The vertical singlet–triplet gap of benzocyclobutadiene, by partitioning

Benzocyclobutadiene, C₈H₆, has the SMILES C1=Cc2ccccc12, whose order numbers its heavy atoms. It is held planar, with these (y, z) in Å and their images under y → −y: C1 (0.68, 2.12), C3 (−0.71, 0.60), C4 (−1.45, −0.55), C5 (−0.69, −1.77). Hydrogens lie on the outer bisectors, with C–H = 1.09 Å. Ĥ is the Coulomb Hamiltonian of 8 π electrons (46 more are frozen) in 8 orbitals: π₁² π₂² π₃² π₄² of Hartree–Fock (RHF) in cc-pVDZ, and the 4 virtual π combinations closest to the STO-3G space. Its rounded integrals define a finite-basis problem, not the continuum one. Energies are in mEh, with totals counted from E(RHF) = −306.358 Eh. The Fock levels are π₁ −528 (22% each on C3 and C8), π₂ −416 (23% each on C5 and C6), π₃ −342 (32% each on C4 and C7), π₄ −270, π₅ 174 (23% each on C1 and C2), π₆ 255 (30% each on C4 and C7), π₇ 319 (24% each on C5 and C6) and π₈ 495 (20% each on C3 and C8). Percentages are uncertified weights of orbitals on atoms and, below, of vectors in excitations i → a of the RHF determinant (only the largest are listed). The active orbitals are then relaxed to minimize the mean energy of the two states below (CASSCF), and keep their names.

Bound G = E(triplet) − E(singlet) between the lowest states of each spin in these orbitals (labels in C₂v), from growing sets of perturbatively selected configurations. Bounds are rounded outwards. Widths are taken from the printed bounds; other table entries, intermediate steps and diagnostics use unrounded values.

As an exception, the bounds on G come from the printed bounds on the two energies. The Ritz bound U is rounded up.

Each set starts from the heaviest configuration in its spin's lowest state, as found by an untimed diagonalization. The kept configurations give a Ritz bound U, with residual r. Replacing Ĥ's block among the others by anything smaller gives a lower bound, as a small Schur complement. Two choices are a flat floor q, and a scaled diagonal U + κ(D − U), with D each configuration's mean energy. The best q and κ are found from that whole block, and proved by Cholesky factorizations. For small r, the scaled bound is usually about U − e₂/κ, where e₂ = Σr²/(D − U) is the second-order correction.

The singlet (900 ¹A₁ states) starts from RHF's occupations. Its largest second-order terms are 11.0 (π₂ π₄ → π₅ π₇), 9.78 (π₃ π₄ → π₅ π₆) and 8.07 (π₃² → π₆²). With a residual norm of 263.96 and q = 68, the flat bound is 35.36 − √(32.64² + 263.96²) ≈ −230.7.
kept | ms | U | ‖r‖ | q | flat bound | e₂ | κ | scaled bound | state that limits κ
1 | 230 | 2.8 | 264 | 68 | −230.7 | 94.0 | 0.14 | −212.1 | 24% π₃ → π₅
5 | 220 | −16.9 | 254 | 74 | −247.6 | 82.0 | 0.18 | −223.0 | 27% π₃ → π₅
20 | 220 | −66.3 | 184 | 105 | −199.1 | 31.1 | 0.31 | −152.4 | 27% π₃ → π₅
80 | 210 | −94.1 | 109 | 351 | −126.6 | 8.21 | 0.46 | −114.7 | 7.4% π₃ π₄² → π₅ π₆²
175 | 240 | −100.8 | 68.0 | 491 | −110.3 | 2.85 | 0.51 | −107.3 | 5.1% π₁ π₄² → π₅ π₆ π₇
405 | 470 | −103.5 | 34.8 | 559 | −105.8 | 0.659 | 0.64 | −104.7 | 5.2% π₁² π₄ → π₅² π₆
With 175 kept, the scaled bound is 3.0 under the uncertified −104.336, and the flat one 6.0. Plain U − e₂ is no bound: with 1 kept it gives −91.2, above that −104.336.

The triplet (1184 ³B₂ states) starts from π₄ → π₅. Left outside is a state that is 40% π₂ → π₅, too low for a useful κ. With a residual norm of 251.47 and q = 57, the flat bound is 77.94 − √(20.94² + 251.47²) ≈ −174.5.
kept | ms | U | ‖r‖ | q | flat bound | e₂ | κ | scaled bound | state that limits κ
1 | 270 | 98.9 | 251 | 57 | −174.5 | – | – | – | 40% π₂ → π₅
7 | 850 | 67.9 | 236 | 138 | −141.1 | 75.3 | 0.16 | −117.9 | 24% π₃ π₄ → π₅²
23 | 640 | 35.1 | 204 | 141 | −135.8 | 44.1 | 0.24 | −91.5 | 24% π₄² → π₅ π₆
83 | 580 | 5.0 | 149 | 162 | −107.3 | 19.5 | 0.36 | −50.5 | 29% π₄ → π₇
224 | 550 | −12.8 | 84.6 | 453 | −32.1 | 5.05 | 0.51 | −24.6 | 4.3% π₁ π₃ π₄² → π₆² π₇²
533 | 1100 | −17.7 | 46.1 | 621 | −21.7 | 1.28 | 0.61 | −20.1 | 4.7% π₁ π₃ π₄² → π₆² π₇²
With 224 kept, the scaled bound is 5.3 under the uncertified −19.291, and the flat one 13. Plain U − e₂ is no bound: with 7 kept it gives −7.4, above that −19.291. Ignoring the signs outside the kept 224, as Gershgorin's discs do, would cut κ from 0.51 to −0.78.

Factorizations show that no other symmetry of either spin in this space falls below its bound. Row by row, with the better lower bound, G lies in [−177.3, 311.0], [−101.0, 290.9], [−25.2, 187.5], [43.6, 119.7], [76.2, 94.5] and [83.4, 87.0]. The last is [2.269, 2.368] eV, with a width of 4.2% of the uncertified |G| = 85.05 mEh. In this space the singlet is lower, as row 4 is the first to show.